Weighted cluster bounds for the Hubbard model on the square lattice at n = 1

Spin-½ electrons move on an infinite two-dimensional lattice. The bond vectors, in the lattice basis, are (1,0), (0,1). Each site has four bonds.

  H = −Σ_bonds t T_ij + Σ_sites (U/2) q_i²,

with T_ij = Σ_σ (c†_iσ c_jσ + h.c.) and q_i = n_i − 1. Here t = 1 and U = 16. There is n = 1 electron per site, and e is the ground-state energy per site. How well do clusters of 2 to 8 sites, and stars, bound e from below?

Bounds are rounded outwards (lower ones down, upper ones up), and levels are rounded down unless marked “about”. Unless stated otherwise, gaps and percentages come from the printed numbers.

Single bonds. Sharing each site's terms equally among its bonds writes H as a sum of two-site operators h.
  2 per cell: h = −T_12 + 2(q_1² + q_2²). Its covalent and even ionic singlets form [[0, −2], [−2, 4]]. With N = 0 to 4 electrons the lowest levels are 4, 1, 2 − 2√2 ≥ −0.8285, 1 and 4.
The minima add, so e ≥ 2 × (−0.8285) = −1.6570.

Stars. Give each site its own terms and half of each of its bonds. Its neighbours then enter through a single orbital 2, with hopping ½√(Σt²).
  Σt² = 4 × 1², so h = −T_12 + 8 q_1², with lowest levels 8, 4 − √17 ≥ −0.1232, 4 − 2√5 ≥ −0.4722, 4 − √17 ≥ −0.1232 and 8 for N = 0 to 4.
So e ≥ −0.4722.

Upper bounds come from trial states. Uncorrelated sites, filled at random so as to minimize just the on-site terms, have energy 0. A Hartree–Fock state in a doubled cell (local spins up to 0.49, hardly any net spin) gives e ≤ −0.2452. Separate strips holding 7/8 of the bonds, in matrix-product states of bond dimension 120, give e ≤ −0.2527. A gap is the distance from a lower bound to −0.2527, relative to the energy 0.2527 gained over the uncorrelated sites.

Anderson's clusters. Averaging a ground state over the lattice's symmetries keeps its energy and gives equivalent terms equal means. So if a cluster operator h has the same total coefficient, for each type of term, as one cell of H, then e = ⟨h⟩, which is at least the lowest level λ of h over all sectors of particle number and Sᶻ. Particle–hole symmetry makes a chemical potential unnecessary. A cluster's means refer to the lowest state of h, or to a mixture if there are several. The table gives the lower bound on e when each total is shared equally, and when the shares are optimized. Sites are named by position, so 10 is the site at (1,0).
row | sites | shape | bonds | largest sector | equal weights | optimized | gap | seconds
(a) | 00 01 10 | path | 2 | 9 | −0.9976 | −0.8285 | 228% | <0.1
(b) | 00 01 10 11 | 4-ring | 4 | 36 | −0.6602 | −0.6602 | 161% | <0.1
(c) | 00 01 02 11 | star | 3 | 36 | −0.8023 | −0.5523 | 119% | <0.1
(d) | 00 01 02 10 11 | 4-ring, one dangling site | 5 | 100 | −0.6254 | −0.5050 | 99.8% | <0.1
(e) | 01 10 11 12 21 | star | 4 | 100 | −0.7092 | −0.4143 | 64% | <0.1
(f) | 00 01 02 10 11 12 | two 4-rings | 7 | 400 | −0.5469 | −0.4610 | 82% | 0.2
(g) | 01 02 10 11 12 21 | 4-ring, two dangling sites | 6 | 400 | −0.5993 | −0.3958 | 57% | 0.2
(h) | 00 01 02 10 11 12 21 | two 4-rings, one dangling site | 8 | 1225 | −0.5375 | −0.3778 | 50% | 1
(i) | 00 01 02 10 11 12 20 21 | three 4-rings | 10 | 4900 | −0.4993 | −0.3648 | 44% | 8
(j) | 01 02 10 11 12 13 21 22 | two 4-rings, two dangling sites | 9 | 4900 | −0.5502 | −0.3549 | 40% | 4
With equal weights (e) and (j) each lose to some smaller cluster. Optimized, (e) with 5 sites beats every equal-weight row. At equal size, optimized (c) beats (b), (e) beats (d), (g) beats (f) and (j) beats (i) despite having fewer bonds.

Number the sites as listed, from 1. Row (a) has bonds 12 13. Its optimized weights round to
  h = −2(T_12 + T_13)/2 + 6.83 q_1² + 1.17(q_2² + q_3²)/2.
With 0, 1, 2, … electrons the lowest levels are about 8.00, 0.86, −0.41, −0.828, −0.41, 0.86, 8.00. The proved minimum gives e ≥ −0.8285.

Row (e) has bonds 13 23 34 35. Its optimized weights round to
  h = −2(T_13 + T_23 + T_34 + T_35)/4 + 1.17(q_1² + q_2² + q_4² + q_5²)/4 + 6.83 q_3².
The levels are about 8.00, 1.02, 0.34, 0.08, −0.18, −0.414, −0.18, 0.08, 0.34, 1.02, 8.00. The proved minimum gives e ≥ −0.4143.

Row (g) has bonds 12 14 25 34 45 46. Its optimized weights round to
  h = −0.11(T_12 + T_25)/2 − 1.01(T_14 + T_45)/2 − 0.88(T_34 + T_46)/2 + 1.15(q_1² + q_5²)/2 − 0.01 q_2² + 0.42(q_3² + q_6²)/2 + 6.44 q_4².
The levels are about 8.00, 1.41, 0.56, 0.06, −0.21, −0.391, −0.396, −0.391, −0.21, 0.06, 0.56, 1.41, 8.00. The proved minimum gives e ≥ −0.3959. A separate certificate, not shown, has less rounded coefficients, and its own minimum over all particle numbers gives −0.3958.

Row (j) has bonds 12 14 25 34 45 47 56 58 78. In its certificate, h is the sum over rows of the coefficient times the average of the operators.
operators | equal share | mean at equal shares (uncertified) | optimized coefficient, rounded
T_ij, total −2:
  T_12, T_78 | 2/9 | 0.68 | −0.08
  T_14, T_25, T_47, T_58 | 4/9 | 0.41 | −0.98
  T_34, T_56 | 2/9 | 0.66 | −0.42
  T_45 | 1/9 | 0.34 | −0.52
q_i², total 8:
  q_1², q_2², q_7², q_8² | 1/2 | 0.06 | 0.88
  q_3², q_6² | 1/4 | 0.04 | 0.03
  q_4², q_5² | 1/4 | 0.09 | 7.09
The levels are about 8.00, 3.89, 0.66, 0.40, 0.11, −0.12, −0.30, −0.327, −0.355, −0.327, −0.30, −0.12, 0.11, 0.40, 0.66, 3.89, 8.00. The proved minimum gives e ≥ −0.3549. Equal weights let ⟨T_12⟩ exceed ⟨T_45⟩ by 0.34, and the optimum brings both to about 0.36.

Reweighting (j) gains 0.1953, or 66% of its gap at equal weights. By the unrounded bounds of separate runs, reweighting only q_i² gives 32% of that gain and only T_ij gives 9%.

The gap 0.1022 of (j) splits among the terms of H by the difference of their uncertified means:
term | coefficient per site | mean in the bound | in the best trial state | part of the gap
T_ij | −2 | 0.3649 | 0.2444 | 0.241
q_i² | 8 | 0.0469 | 0.0295 | −0.139

Result: −0.3549 ≤ e ≤ −0.2527, a gap of 40%. The lower bound comes from row (j), as worked above. The best mean-field energy found, −0.2452, is too high by 0.0075 to 0.1097.